An image state above a dielectric film

A film of thickness d = 10 and permittivity 2 lies on a metal, so v = (1/12)/z + (2/9)Σ (−1/3)ⁿ⁻¹/(z + 10n) over n ≥ 1. In atomic units H = −½ d²/dz² + V on the continuum z > 0, with a hard wall at 0 and V = −v. Enclose E, the lowest level.

Bounds are rounded outwards (lower ones down, upper ones up), and coefficients so as to raise the parabola. Gaps and percentages come from the printed numbers.

Near 0, v ≈ (1/12)/z + 0.01918, and far out v ≈ 0.25/z − 1.25/z². Since V ≥ −0.25/z, the Coulomb level with no nodes, n = 1, gives E ≥ −0.25²/(2·1²) = −1/32. V is concave in z², so it lies below the parabola −0.01782 + 0.00002252z² that touches at z = 15. Its frequency is ω = √0.00004504, so E ≤ −0.01782 + 1.5ω ≤ −0.00775.

The positive function ψ = z (z + 9.4)^(0.658) exp(−(23/150)z) has
  Hψ/ψ = V − 529/45000 + (1/12)/z + (12817/75000)/(z + 9.4) + 0.112518/(z + 9.4)².
Interval arithmetic shows that this exceeds −0.0119 everywhere, so by Barta's theorem E does too.
Some values, each from the unrounded v:
z | z·v | V | parabola | Hψ/ψ
0.4 | 0.0907 | −0.227 | −0.0178 | −0.0115
1 | 0.101 | −0.101 | −0.0178 | −0.0116
3 | 0.127 | −0.0422 | −0.0176 | −0.0117
6 | 0.153 | −0.0255 | −0.0170 | −0.0118
9 | 0.170 | −0.0189 | −0.0160 | −0.0118
10 | 0.175 | −0.0175 | −0.0156 | −0.0118
20 | 0.202 | −0.0101 | −0.00881 | −0.0118
30 | 0.215 | −0.00717 | 0.00245 | −0.0117
60 | 0.231 | −0.00385 | 0.0633 | −0.0117

Temple's E ≥ ⟨H⟩ − variance/(ρ − ⟨H⟩) needs a floor ρ under all but one level. Counting nodes in a staircase below V gives ρ = −0.00448. The trial φ = z (1 + (23/300)z)exp(−0.16z) has Hφ = z (481/90000 − (46/46875)z)exp(−0.16z) + (V + (1/12)/z)φ, so ⟨H⟩ ≈ 0.00700 − 0.01876 = −0.01176, the first term being kinetic, with variance 7.85e-8. Subtracting 7.85e-8/0.00728 gives E ≥ −0.01178.

Lehmann's and Ritz's bounds from z (1 + (α − 1/12)z)exp(−αz), with a geometric sequence of α chosen afresh in each row. The moments (uncertified) are Ritz's, and the variance is that of the mixture with the highest Temple bound. Gaps are relative to the binding at the best upper bound.
functions | first α | ratio | ⟨z⟩ | ⟨v⟩ | variance | lower | upper | gap/binding | seconds, given the α
1 | 0.16 | – | 12.2 | 0.0188 | 7.9e-8 | −0.011771 | −0.011759 | 0.0010 | 0.01
2 | 0.15 | 1.3 | 12.0 | 0.0190 | 2.8e-9 | −0.01176292 | −0.01176267 | 2.1e-5 | 0.009
3 | 0.12 | 1.3 | 12.0 | 0.0190 | 1.6e-9 | −0.011762902 | −0.011762854 | 4.1e-6 | 0.01
5 | 0.1 | 1.3 | 12.0 | 0.0190 | 2.8e-11 | −0.01176286098 | −0.01176286024 | 6.3e-8 | 0.01

So −0.01176286098 ≤ E ≤ −0.01176286024. Half of the variance comes from z < 3.3 with one function, and from z < 55 with 5. Relative to the binding energy, the earlier lower bounds fall short of the best upper one by 166% (Coulomb) and 1.2% (Barta). The state is bound by about 320 meV, 0.64 nm above the wall on average.

Varying d:
d | parabola | lower | upper
3.5 | −0.01042 | −0.017061 | −0.017060
7 | −0.00868 | −0.013455 | −0.013454
10 | −0.00775 | −0.011763 | −0.011762
14 | −0.00687 | −0.010315 | −0.010314
28 | −0.00519 | −0.007849 | −0.007848